Certifying the spin gap of a C₁₄H₁₄ hydrocarbon with one hexagon in the Hubbard model

The molecule is C₁₄H₁₄, with the SMILES C=CC=CC(=CC=C)c1ccccc1. Its 14 carbons, numbered in that order, have one π orbital each, and the 14 bonds are 1–2–…–8, 9–10–11–12–13–14, 5–9 and 9–14. The Hamiltonian is H = −t Σ hᵢⱼ + U Σ nᵢ↑nᵢ↓, where hᵢⱼ = Σσ (c†ᵢσ cⱼσ + h.c.) hops along a bond. Here t = 1 and U = 1.5, so energies are in units of t.

For 14 π electrons in this finite lattice model, E(M) is the lowest energy with Sᶻ = M, that is, with total spin at least M. Is the ground state a singlet, and by what margin?

Bounds are rounded outwards (lower ones down, upper ones up). Gaps and percentages come from the rounded numbers.

The Hückel levels are ±2.253, ±1.817, ±1.543, ±1.220, ±1, ±0.805 and ±0.323, so 14 free electrons close a shell below a gap of 0.646. Atom by atom, the frontier orbitals are (0.42, 0.13, −0.37, −0.26, 0.29, 0.43, −0.15, −0.48, −0.08, −0.16, 0.03, 0.17, 0.03, −0.16) at −0.323 and (0.42, −0.13, −0.37, 0.26, 0.29, −0.43, −0.15, 0.48, 0.08, −0.16, −0.03, 0.17, −0.03, −0.16) at 0.323. Atoms 1, 3, 5, 7, 10, 12 and 14 form one sublattice, against seven in the other, so Lieb's theorem gives S = 0, but not the size of the gap.

Free electrons have −17.92 at M = 0 and −17.28 at M = 1. With the interaction, matrix-product states of bond dimension 200 give E(0) ≤ −13.281 and E(1) ≤ −12.807.

The trial states suggest Δ = E(1) − E(0) ≈ 0.474, but a positive lower bound on Δ needs a lower bound on E(1) above −13.281. We minimize ⟨H⟩ over moments for which ⟨A†B⟩ is a positive semidefinite matrix, and verify the dual solution in interval arithmetic. The sector enters as ⟨A†Z⟩ = 0 for Z = Σnᵢ − 14 and, for M = 1, the total Sᶻ − 1. Moments are averaged over particle–hole conjugation and the symmetry (10↔14, 11↔13). Rung 0 draws A and B from 1, cᵢσ, nᵢ, nᵢ↑nᵢ↓, cᵢ↑cᵢ↓ and the spins Sᵢ, and each later rung adds a family, all together with adjoints, spin-rotated images and i ↔ j.

rung | added | moments | seconds | E(0) ≥ | E(1) ≥ | Δ ≥ | Δ ≤
0 | – | 325 and 574 | 0.5 | −17.921 | −17.276 | −3.995 | 5.114
1 | nᵢ↓cᵢ↑ on the 14 atoms | 424 and 779 | 0.8 | −13.659 | −13.218 | 0.063 | 0.852
2 | Sᶻᵢcⱼ↑ + S⁻ᵢcⱼ↓ on the 14 bonds | 764 and 1497 | 3.4 | −13.452 | −12.995 | 0.286 | 0.645
3 | Sᶻᵢcₖ↑ + S⁻ᵢcₖ↓ on the 16 pairs i, k two bonds apart | 1401 and 2821 | 15 | −13.375 | −12.945 | 0.336 | 0.568
4 | nᵢcⱼ↑ on the 14 bonds | 2119 and 4334 | 50 | −13.365 | −12.918 | 0.363 | 0.558

Rung 1 is the first to prove Δ > 0, and the last bracket is 41% as wide as the expected gap. So the ground state is a singlet, and these bounds put every other spin at least 0.363 higher. The differences of each rung's two lower bounds, 0.441, 0.457, 0.430 and 0.447 from rung 1 on, are only estimates. At rung 2, a rotation-invariant mixture with only ⟨S²⟩ ≥ 2 has 764 moments and gives E(1) ≥ −13.452, a loss of 0.457.

Some uncertified moments at rung 4, beside the symmetry-averaged trial states', are:

moment | M = 0, optimum | M = 0, trial | M = 1, optimum | M = 1, trial
⟨Sᶻ₁⟩ | 0.000 | 0.000 | 0.207 | 0.220
⟨Sᶻ₂⟩ | 0.000 | 0.000 | −0.012 | −0.026
⟨Sᶻ₃⟩ | 0.000 | 0.000 | 0.149 | 0.169
⟨Sᶻ₄⟩ | 0.000 | 0.000 | 0.056 | 0.045
⟨Sᶻ₅⟩ | 0.000 | 0.000 | 0.075 | 0.082
⟨Sᶻ₆⟩ | 0.000 | 0.000 | 0.188 | 0.201
⟨Sᶻ₇⟩ | 0.000 | 0.000 | −0.017 | −0.024
⟨Sᶻ₈⟩ | 0.000 | 0.000 | 0.254 | 0.270
⟨h₁₂⟩ | 1.622 | 1.649 | 1.390 | 1.409
⟨h₂₃⟩ | 0.961 | 0.935 | 1.172 | 1.174
⟨h₃₄⟩ | 1.468 | 1.494 | 1.105 | 1.072
⟨h₄₅⟩ | 0.954 | 0.927 | 1.229 | 1.292
⟨h₅₆⟩ | 1.326 | 1.363 | 0.881 | 0.827
⟨h₅₉⟩ | 0.774 | 0.755 | 0.850 | 0.823
⟨h₆₇⟩ | 1.015 | 0.979 | 1.260 | 1.283
⟨h₇₈⟩ | 1.587 | 1.625 | 1.316 | 1.306

For other values of U the first rungs give these lower bounds on Δ.

U | E(0) ≤ | E(1) ≤ | difference | rung 1 | rung 2
1 | −14.691 | −14.170 | 0.521 | 0.304 | 0.418
2 | −12.006 | −11.574 | 0.432 | −0.178 | 0.154
4 | −8.194 | −7.890 | 0.304 | −0.866 | −0.273
8 | −4.639 | −4.469 | 0.170 | −1.038 | −0.451
16 | −2.411 | −2.323 | 0.088 | −0.687 | −0.306